Testing a local energy checked on a grid for a well with an algebraic tail in three dimensions

(a) A particle in three dimensions has H = −∇² + V with V = −8/(1 + r²)² (ħ²/2m = 1). E₀ is its lowest energy. The ground state has no node, so work among radial states. Here ∇²ψ = ψ″ + 2ψ′/r, with weight r². Put y = 1/(1 + r²) ∈ (0, 1], so that y′ = −2ry², r² = 1/y − 1 and V = −8y². Let C be the least value of Hξ/ξ at y = 1/3, 2/3 and 1, where ξ > 0 has −ξ′/ξ = 8ry/3. Prove or refute the claim E₀ ≥ C.
(b) As in (a), with V = −12/(1 + r²)² (which becomes −12y²) and −ξ′/ξ = r(4y − y²/2).

Bounds are rounded outwards (lower ones down, upper ones up), and in the proof C is rounded towards E₀. Gaps and percentages come from the rounded numbers as printed.

(a) The local energy is −8y² + (8y/3 + 16y²/3) − (64y/9 − 64y²/9) = 40y²/9 − 40y/9, with the values
  y = 1/3: −40/27 + 40/81 = −80/81
  y = 2/3: −80/27 + 160/81 = −80/81
  y = 1: −40/9 + 40/9 = 0
so C = −80/81 < −0.987. But at y = 1/2 it is −20/9 + 10/9 = −10/9, which is lower, so Barta's inequality with ξ does not give C.

For real W(r), integrating ‖ψ′ + Wψ‖² by parts gives H = A†A + U, with A = d/dr + W and U = V + div W − W², where div W = W′ + 2W/r. As A†A ≥ 0, E₀ ≥ inf U, and a number lies under U if the difference can be written with no negative term. With W = r(ay + by²), U = (a − a²)y + (a² − 2ab + 2a − b − 8)y² + (2ab − b² + 4b)y³ + b²y⁴, and inf U is largest near a = 2.84 and b = −0.499. For W = r(57y/20 − y²/2),
  div W = 57y/20 + 31y²/5 − 2y³ and W² = 3249y/400 − 4389y²/400 + 31y³/10 − y⁴/4
  U = −2109y/400 + 3669y²/400 − 51y³/10 + y⁴/4
  U + 39/40 = (y − 9/20)²[(1 − y)(37/8 − y/4) + 5/64] + (1/32)(y − 21/25)² + 363/640000 ≥ 0
so E₀ ≥ −39/40 = −0.975. That exceeds C, so the claim is true here.

Upper bound. The mean energy of any trial state is at least E₀. The state ψ = y^a has ⟨yⁿ⁺¹⟩/⟨yⁿ⟩ = (4a + 2n − 3)/(2(2a + n)), and kinetic energy 3a(4a − 3)/(2(2a + 1)). So ⟨H⟩ = 3a(4a − 3)/(2(2a + 1)) − (4a − 1)(4a − 3)/(a(2a + 1)), which has a minimum near a = 1.45, and a = 3/2 gives E₀ ≤ 27/16 − 5/2 = −13/16 < −0.812.

A more flexible state does better. Take ψ = (1 − y/2)φ with φ = y^(7/4), so that ψ′/φ = r(11y²/4 − 7y/2). Averaging over the normalized φ², ⟨yⁿ⁺¹⟩/⟨yⁿ⟩ = 2(n + 2)/(2n + 7), so ⟨y⟩ = 4/7, ⟨y²⟩ = 8/21, ⟨y³⟩ = 64/231 and ⟨y⁴⟩ = 640/3003. Then
  norm = ⟨1 − y + y²/4⟩ = 1 − 4/7 + 2/21 = 11/21
  kinetic = ⟨49y/4 − 63y²/2 + 429y³/16 − 121y⁴/16⟩ = 7 − 12 + 52/7 − 440/273 = 223/273
  potential = ⟨−8y² + 8y³ − 2y⁴⟩ = −64/21 + 512/231 − 1280/3003 = −3776/3003
and E₀ ≤ (223/273 − 3776/3003)/(11/21) = −1323/1573 < −0.841.

So −0.975 ≤ E₀ ≤ −0.841, a gap of 16% of the binding energy. Numerically (uncertified) E₀ ≈ −0.8528. On the same scale the lower bound misses it by 14%, and the upper bounds −0.812 and −0.841 by 4.8% and 1.4%. C ≈ −0.9877 lies below the numerical E₀ by 16% of that scale.

(b) The local energy is −12y² + (4y + 17y²/2 − 2y³) − (16y − 20y² + 17y³/4 − y⁴/4) = −12y + 33y²/2 − 25y³/4 + y⁴/4, with the values
  y = 1/3: −4 + 11/6 − 25/108 + 1/324 = −194/81
  y = 2/3: −8 + 22/3 − 50/27 + 4/81 = −200/81
  y = 1: −12 + 33/2 − 25/4 + 1/4 = −3/2
so C = −200/81 < −2.469. But at y = 1/2 it is −6 + 33/8 − 25/32 + 1/64 = −169/64, which is lower, so Barta's inequality with ξ does not give C.

With W = r(ay + by²), U = (a − a²)y + (a² − 2ab + 2a − b − 12)y² + (2ab − b² + 4b)y³ + b²y⁴, and inf U is largest near a = 3.92 and b = −0.735. For W = r(19y/5 − 3y²/5),
  div W = 19y/5 + 41y²/5 − 12y³/5 and W² = 361y/25 − 19y² + 123y³/25 − 9y⁴/25
  U = −266y/25 + 76y²/5 − 183y³/25 + 9y⁴/25
  U + 49/20 = (y − 3/5)²[(1 − y)(816/125 − 9y/25) + 173/625] + 17/62500 + 17y/3125 ≥ 0
so E₀ ≥ −49/20 = −2.45. That exceeds C, so the claim is true here.

Upper bound. The state ψ = y^a has ⟨yⁿ⁺¹⟩/⟨yⁿ⟩ = (4a + 2n − 3)/(2(2a + n)), and kinetic energy 3a(4a − 3)/(2(2a + 1)). So ⟨H⟩ = 3a(4a − 3)/(2(2a + 1)) − 3(4a − 1)(4a − 3)/(2a(2a + 1)), which has a minimum near a = 1.89, and a = 2 gives E₀ ≤ 3 − 21/4 = −9/4 = −2.25.

A more flexible state does better. Take ψ = (1 − y/2)φ with φ = y^(9/4), so that ψ′/φ = r(13y²/4 − 9y/2). Averaging over the normalized φ², ⟨yⁿ⁺¹⟩/⟨yⁿ⟩ = 2(n + 3)/(2n + 9), so ⟨y⟩ = 2/3, ⟨y²⟩ = 16/33, ⟨y³⟩ = 160/429 and ⟨y⁴⟩ = 128/429. Then
  norm = ⟨1 − y + y²/4⟩ = 1 − 2/3 + 4/33 = 5/11
  kinetic = ⟨81y/4 − 99y²/2 + 637y³/16 − 169y⁴/16⟩ = 27/2 − 24 + 490/33 − 104/33 = 79/66
  potential = ⟨−12y² + 12y³ − 3y⁴⟩ = −64/11 + 640/143 − 128/143 = −320/143
and E₀ ≤ (79/66 − 320/143)/(5/11) = −893/390 < −2.289.

So −2.450 ≤ E₀ ≤ −2.289, a gap of 7.0% of the binding energy. Numerically (uncertified) E₀ ≈ −2.2989. On the same scale the lower bound misses it by 6.6%, and the upper bounds −2.250 and −2.289 by 2.1% and 0.43%. C ≈ −2.4691 lies below the numerical E₀ by 7.4% of that scale.